A moment hierarchy for Ni₂₄ as a snub cube

All 24 sites are Ni²⁺ (s = 1). H = Σ J Sᵢ·Sⱼ over 60 bonds (model values, cm⁻¹):
J = 10 on the path 3–4–…–8, the path 20–21–…–24, 1–2, 1–3, 1–4, 2–9, 2–10, 3–17, 5–7, 6–24, 8–11, 8–12, 9–10, 9–11, 10–15, 11–12, 12–13, 13–20, 13–21, 14–15, 14–19, 14–20, 15–19, 16–17, 16–18, 16–19, 17–18, 18–23, 22–24
J = −8 on 1–5, 1–9, 2–3, 2–15, 3–16, 4–6, 4–17, 5–8, 6–23, 7–12, 7–24, 8–9, 10–11, 10–14, 11–13, 12–21, 13–14, 15–16, 17–23, 18–19, 18–22, 19–20, 20–22, 21–24
It has 2.8×10¹¹ states and 24 site symmetries. Enclose its ground-state energy E₀.

Bounds are rounded outwards (lower ones down, upper ones up), and μ is rounded up. Gaps and percentages come from the printed bounds.

Luttinger–Tisza. The matrix J has det(x − J) = (x + 30)³(x + 16)³(x − 14)(x − 20)³(x − 26)(x² + 20x − 416)²(x³ − 26x² − 40x + 1600)³. Its lowest eigenvalue is about −32.716 (2-fold), so J + μ ⪰ 0 for μ = 32.72. Then H + ½Σ μSᵢ² is a sum of squares, and E₀ ≥ −½Σ μ s(s+1) = −½(24×32.72×2) ≥ −785.28. With s² instead, unentangled states have ⟨H⟩ ≥ −392.64.

Or split H into solvable pieces and their symmetry images, and add up the minima. S(A) sums the spins on the sites A:
  5 S₁·S(2,3,4) ≥ −5×1×(3 + 1) = −20 [24 images]
  −8 S₁·S₅ ≥ −8×1×1 = −8 [24 images]
Pairs in several pieces get their full J: 2×5 = 10 on 1–2, 1–3 (and pairs equivalent by symmetry). So E₀ ≥ −24×20 − 24×8 = −672. Luttinger–Tisza's optimum would make −8 S₁·S₅ ≈ −14.8, below its minimum.

Singlets on 1–4, 2–9, 3–17, 5–6, 7–8, 10–15, 11–12, 13–21, 14–20, 16–19, 18–23, 22–24 give E₀ ≤ −12×20 = −240.

Matrix-product states of spin 0 keeping 10, 30, 100 and 300 multiplets (54 s) certify E₀ ≤ −433.60, −452.29, −458.05 and −459.36. From below, minimize ⟨H⟩ over moments that obey ⟨O†O⟩ ≥ 0 for O in a growing span of operators, and two commutator conditions that any ground state meets. Quadratics are Sᵢ·Sⱼ, Sᵢ×Sⱼ and the symmetric traceless tensors SᵢᵃSⱼᵇ (also with i = j). Gaps are relative to the best trial energy, −459.36:
  the identity and the 24 spins, which is Luttinger–Tisza with the best μ (16 moments, <0.1 s): E₀ ≥ −785.18, gap 71%
  + quadratics on the 60 bonds (311 moments, 0.3 s): E₀ ≥ −488.44, gap 6.3%
  + quadratics on 156 pairs within distance 2 (1250 moments, 4 s): E₀ ≥ −477.54, gap 4.0%
  + quadratics on all 276 pairs (1689 moments, 20 s): E₀ ≥ −476.78, gap 3.8%
  + ⟨[H, Sᵢ·Sⱼ×Sₖ]⟩ = 0 (1689 moments, 13 s): E₀ ≥ −476.42, gap 3.7%
  + ⟨[O†, [H, O]]⟩ ≥ 0 (1689 moments, 51 s): E₀ ≥ −474.61, gap 3.3%
So −19.776 ≤ E₀/24 ≤ −19.140. Entanglement gains at least −392.64 + 459.36 = 66.72 cm⁻¹, and the enclosure's width, 15.25, is 23% of that.

The quadratics gain 308.4 in reaching −476.78. That bound falls to −509.03 (10% of the gain lost) without Sᵢ·Sⱼ, falls to −625.11 (48% of the gain lost) without Sᵢ×Sⱼ and falls to −476.82 (under 1% of the gain lost) without the tensors.

Uncertified mean ⟨Sᵢ·Sⱼ⟩ in the last relaxation (trial state in brackets), for 168 of the 276 pairs:
  distance 1: −1.268 (−1.208) on 12 pairs like 1–2, −0.719 (−0.671) on 24 pairs like 1–3, 0.781 (0.798) on 24 pairs like 1–5
  distance 2: −0.177 (−0.132) on 12 pairs like 1–6, −0.622 (−0.680) on 24 pairs like 1–7, 0.722 (0.786) on 12 pairs like 1–8, 0.074 (0.006) on 24 pairs like 1–10
  distance 3: −0.298 (−0.359) on 24 pairs like 1–12
  distance 4: 0.481 (0.584) on 12 pairs like 1–20
The pieces' gap of 46% arises as the trial state's unrounded correlations give 5 S₁·S(2,3,4) ≈ −12.8 against −20 and −8 S₁·S₅ ≈ −6.4 against −8.

With ⟨H⟩ at most the trial energy, quadratics and commutators certify that in any ground state ⟨Sᵢ·Sⱼ⟩, averaged over the 24 pairs like 1–5, is in [0.587, 0.911], out of [−2, 1]. Likewise S(S+1) ≤ 15.1, so the total spin is at most 3.